A moment hierarchy for Cr₇V as a ring of 8

Sites 1…7 are Cr³⁺ (s = 3/2); site 8 is V⁴⁺ (s = 1/2). H = Σ J Sᵢ·Sⱼ over 8 bonds (model values, cm⁻¹):
J = 12 on 1–2, 2–3, 3–4, 4–5, 5–6, 6–7
J = 2 on 1–8, 7–8
It has 32,768 states and 2 site symmetries. Enclose its ground-state energy E₀.

Bounds are rounded outwards (lower ones down, upper ones up). Gaps and percentages come from the printed bounds.

Luttinger–Tisza. As a matrix, J + diag(μ) ⪰ 0 for μ = 12.9 on {1,7}, 24 on {2…6} and 8.9 on {8}. Then H + ½Σ μSᵢ² is a sum of squares, and E₀ ≥ −½Σ μ s(s+1) = −½(2×12.9×3.75 + 5×24×3.75 + 8.9×0.75) ≥ −276.72. With s² instead, unentangled states have ⟨H⟩ ≥ −165.14.

Or split H into solvable pieces and their symmetry images, and add up the minima. S(A) sums the spins on the sites A:
  12 S₂·S(1,3) ≥ −12×(3/2)×(3 + 1) = −72; likewise S₆·S(5,7)
  12 S₄·S(3,5) ≥ −12×(3/2)×(3 + 1) = −72
  2 S₈·S(1,7) ≥ −2×(1/2)×(3 + 1) = −4
So E₀ ≥ −2×72 − 72 − 4 = −220. Luttinger–Tisza's optimum would make 12 S₂·S(1,3) ≈ −90, below its minimum.

From above, couple spins of sizes a and b to c (a ⊗ b → c), step by step. In a coupled state Sᵢ acts as gᵢS(A) (projection theorem), with g = 1 at first. Joining A to B adds the energy K times the product S(A)·S(B), where K = Σ J gᵢgⱼ over the bonds between them:
  Align S(2,8) to 2: g = 1/4 for s = 1/2 and 3/4 for s = 3/2.
  Align S(5,7) to 3: g = 1/2.
  S(5,7) with S₆, 3 ⊗ 3/2 → 3/2: product (3.75 − 12 − 3.75)/2 = −6, K = 2×12×(1/2) = 12, energy −72; g scales by (12 − 6)/3.75 = 8/5 and −3/5.
  S₃ with S(5,6,7), 3/2 ⊗ 3/2 → 3: product (12 − 3.75 − 3.75)/2 = 2.25, K = 0, energy 0; g scales by 1/2 and 1/2.
  S(3,5,6,7) with S₄, 3 ⊗ 3/2 → 3/2: product (3.75 − 12 − 3.75)/2 = −6, K = 12×(1/2) + 12×(2/5) = 10.8, energy −64.8; g scales by (12 − 6)/3.75 = 8/5 and −3/5.
  S₁ with S(3…7), 3/2 ⊗ 3/2 → 3: product (12 − 3.75 − 3.75)/2 = 2.25, K = 0, energy 0; g scales by 1/2 and 1/2.
  S(1,3…7) with S(2,8), 3 ⊗ 2 → 1: product (2 − 12 − 6)/2 = −8, K = 12×(1/2)×(3/4) + 2×(1/4)×(1/2) + 12×(2/5)×(3/4) + 2×(1/4)×(8/25) = 8.51, energy −68.08.
So E₀ ≤ −72 − 64.8 − 68.08 = −204.88, with S = 1.

Matrix-product states of spin 1 keeping 10 and 30 multiplets (0.6 s) certify E₀ ≤ −212.27 and −212.28. From below, minimize ⟨H⟩ over moments that obey ⟨O†O⟩ ≥ 0 for O in a growing span of operators, and two commutator conditions that any ground state meets. Quadratics are Sᵢ·Sⱼ, Sᵢ×Sⱼ and the symmetric traceless tensors SᵢᵃSⱼᵇ (also with i = j). Gaps are relative to the best trial energy, −212.28:
  the identity and the 8 spins, which is Luttinger–Tisza with the best μ (16 moments, <0.1 s): E₀ ≥ −276.71, gap 30%
  + quadratics on the 8 bonds (86 moments, <0.1 s): E₀ ≥ −216.55, gap 2.0%
  + quadratics on 16 pairs within distance 2 (180 moments, 0.1 s): E₀ ≥ −214.56, gap 1.1%
  + quadratics on all 28 pairs (214 moments, 0.3 s): E₀ ≥ −213.37, gap 0.51%
  + ⟨[H, Sᵢ·Sⱼ×Sₖ]⟩ = 0 (214 moments, 0.2 s): E₀ ≥ −213.19, gap 0.43%
  + ⟨[O†, [H, O]]⟩ ≥ 0 (214 moments, 1 s): E₀ ≥ −213.05, gap 0.36%
  + Sᵢ(Sⱼ·Sₖ) and Sᵢ·Sⱼ×Sₖ on connected sites (496 moments, 1 s): E₀ ≥ −212.45, gap 0.080%
So −26.557 ≤ E₀/8 ≤ −26.535. Entanglement gains at least −165.14 + 212.28 = 47.14 cm⁻¹, and the enclosure's width, 0.17, is 0.36% of that.

The quadratics gain 63.34 in reaching −213.37. That bound falls to −216.55 (5% of the gain lost) without Sᵢ·Sⱼ, falls to −243.87 (48% of the gain lost) without Sᵢ×Sⱼ and falls to −213.45 (under 1% of the gain lost) without the tensors.

Uncertified mean ⟨Sᵢ·Sⱼ⟩ in the last relaxation (trial state in brackets), for 17 of the 28 pairs:
  distance 1: −3.12 (−3.13) on 2 pairs like 1–2, −0.90 (−0.89) on 2 pairs like 1–8, −2.73 (−2.72) on 2 pairs like 2–3, −2.85 (−2.84) on 2 pairs like 3–4
  distance 2: 2.07 (2.08) on 2 pairs like 1–3, 1.59 (1.59) on 1–7, 1.84 (1.85) on 2 pairs like 2–4
  distance 3: −1.85 (−1.87) on 2 pairs like 1–4
  distance 4: 1.63 (1.63) on 2 pairs like 1–5
The pieces' gap of 3.6% arises as the trial state's unrounded correlations give 12 S₂·S(1,3) ≈ −70.2 against −72, 12 S₄·S(3,5) ≈ −68.3 against −72 and 2 S₈·S(1,7) ≈ −3.57 against −4.

With ⟨H⟩ at most the trial energy, quadratics and commutators certify that in any ground state ⟨Sᵢ·Sⱼ⟩, averaged over the 2 pairs like 1–8, is in [−0.93, −0.69], out of [−1.25, 0.75]. Likewise 1.6 ≤ S(S+1) ≤ 2.7, so the total spin is 1. As no loop is frustrated, Lieb–Mattis agrees.